Sharing out the kinetic energy in LiH₄⁶⁺ as a piece of the square lattice

Nuclei 1–5, of charges 3, 1, 1, 1, 1, are fixed in the xy plane at (0,1), (1,0), (1,1), (1,2) and (2,1), in units of 0.8. An electron in ℝ³, at distances r₁, …, r₅ from them, has H = −½Δ − 3/r₁ − 1/r₂ − 1/r₃ − 1/r₄ − 1/r₅ in atomic units. How well do fragments of fewer than 5 nuclei bound its ground energy E from below?

Bounds are rounded outwards (lower ones down, upper ones up). Gaps, and the percentages of them closed, come from the printed bounds.

The point group C₂v makes the sites within {2,4} equivalent. The distances are
site | to 1 | to 2 | to 3 | to 4 | to 5
1 | 0 | 1.13 | 0.8 | 1.13 | 1.6
2 | 1.13 | 0 | 0.8 | 1.6 | 1.13
3 | 0.8 | 0.8 | 0 | 0.8 | 0.8
5 | 1.6 | 1.13 | 0.8 | 1.13 | 0

If H is an average of Hamiltonians with charges on fewer sites, E is at least the average of their ground energies, since H's ground state is a trial state for each of these fragments. If each fragment's weight is shared among its images under C₂v, it's enough to match the total charges 3 on {1}, 2 on {2,4}, 1 on {3} and 1 on {5}. Single atoms do best with charge 7 each and the weights 3/7, 2/7, 1/7 and 1/7, which gives E ≥ −24.5. For more sites, a search with linear programs picks weights, and charges in steps of 0.5. Beyond pairs it skips some sets of sites, favouring the most spread out. Pairs are certified in spheroidal coordinates, larger fragments by Birman–Schwinger.

With nearest-neighbour pairs:
−½Δ − 6/r₁ − 1/r₃ (sites 0.8 apart) ≥ −19.26, weight 1/2
−½Δ − 6/r₂ − 1/r₃ (sites 0.8 apart) ≥ −19.26, weight 1/3
−½Δ − 1/r₃ − 6/r₅ (sites 0.8 apart) ≥ −19.26, weight 1/6
The charges add up: (1/2)(6) = 3 on {1}; (1/3)(6) = 2 on {2,4}; (1/2)(1) + (1/3)(1) + (1/6)(1) = 1 on {3}; (1/6)(6) = 1 on {5}. So E ≥ −(1/2)(19.26) − (1/3)(19.26) − (1/6)(19.26) ≥ −19.26.

With all pairs:
−½Δ − 3.5/r₁ − 3.5/r₂ (sites 1.13 apart) ≥ −9.80, weight 2/7
−½Δ − 3.5/r₁ − 3.5/r₃ (sites 0.8 apart) ≥ −11.54, weight 2/7
−½Δ − 3.5/r₁ − 3.5/r₅ (sites 1.6 apart) ≥ −8.51, weight 2/7
−½Δ − 3.5/r₂ − 3.5/r₄ (sites 1.6 apart) ≥ −8.51, weight 1/7
The charges add up: (2/7)(3.5) + (2/7)(3.5) + (2/7)(3.5) = 3 on {1}; (2/7)(3.5) + (1/7)(7) = 2 on {2,4}; (2/7)(3.5) = 1 on {3}; (2/7)(3.5) = 1 on {5}. So E ≥ −(2/7)(9.80) − (2/7)(11.54) − (2/7)(8.51) − (1/7)(8.51) ≥ −9.75.

With triples:
−½Δ − 3/r₁ − 1/r₂ − 2/r₃ (sites 1.13, 0.8, 0.8 apart) ≥ −8.24, weight 1/8
−½Δ − 3/r₁ − 2.5/r₂ − 2.5/r₄ (sites 1.13, 1.13, 1.6 apart) ≥ −9.23, weight 3/8
−½Δ − 3/r₁ − 1.5/r₃ − 2/r₅ (sites 0.8, 1.6, 0.8 apart) ≥ −7.92, weight 1/2
The charges add up: (1/8)(3) + (3/8)(3) + (1/2)(3) = 3 on {1}; (1/8)(1) + (3/8)(5) = 2 on {2,4}; (1/8)(2) + (1/2)(1.5) = 1 on {3}; (1/2)(2) = 1 on {5}. So E ≥ −(1/8)(8.24) − (3/8)(9.23) − (1/2)(7.92) ≥ −8.46.

With quadruples:
−½Δ − 3/r₁ − 1.5/r₂ − 1/r₃ − 1.5/r₄ (sites 1.13, 0.8, 1.13, 0.8, 1.6, 0.8 apart) ≥ −8.64, weight 1/2
−½Δ − 3/r₁ − 1/r₂ − 1/r₃ − 2/r₅ (sites 1.13, 0.8, 1.6, 0.8, 1.13, 0.8 apart) ≥ −8.15, weight 1/2
The charges add up: (1/2)(3) + (1/2)(3) = 3 on {1}; (1/2)(3) + (1/2)(1) = 2 on {2,4}; (1/2)(1) + (1/2)(1) = 1 on {3}; (1/2)(2) = 1 on {5}. So E ≥ −(1/2)(8.64) − (1/2)(8.15) ≥ −8.40.

All 5 nuclei together, with 13 Sturmian shells each, give −8.366 ≤ E ≤ −8.332 in 2.0 s. Gaps are measured from −8.332.
fragments | site sets tried | lower | gap/(−E) | previous gap closed | added time
atoms | 4 | −24.5 | 194% | – | –
nearest-neighbour pairs | 3 | −19.26 | 131% | 32% | 0.4 s
all pairs | 7 | −9.75 | 17% | 87% | 0.2 s
triples | 6 | −8.46 | 1.5% | 91% | 8.5 s
quadruples | 4 | −8.40 | 0.82% | 47% | 15 s
About 26% of the last gap is slack in the fragments' own floors, judging by uncertified energies.

By weight, the chosen pairs are 1.24 apart, against 1.09 over all 10 pairs. Searching again without one pair and its equivalents takes −9.75 to −11.19 for {1,5}, −10.62 for {1,3}, −10.61 for {1,2} and −9.93 for {2,4}. The pair bound lets each fragment choose its own state, with these uncertified moments:
state | ⟨−½Δ⟩ | ⟨1/r⟩ at 1 | ⟨1/r⟩ at 2,4 | ⟨1/r⟩ at 3 | ⟨1/r⟩ at 5
{1,2}, charges 3.5, 3.5 | 5.37 | 2.17 | 2.17 | – | –
{1,3}, charges 3.5, 3.5 | 6.01 | 2.51 | – | 2.51 | –
{1,5}, charges 3.5, 3.5 | 5.53 | 2.01 | – | – | 2.01
{2,4}, charges 3.5, 3.5 | 5.53 | – | 2.01 | – | –
all 5 | 4.3 | 2.81 | 0.986 | 1.50 | 0.723
On average they pay 5.62 of kinetic energy for 15.4 of attraction, where the real state pays 4.3 for 12.6.

The nuclei repel by at least 17.07, so the −19.26 from nearest-neighbour pairs, unlike the atoms' bound, puts this geometry above −4.5, the energy of Li²⁺ and 4 distant bare nuclei.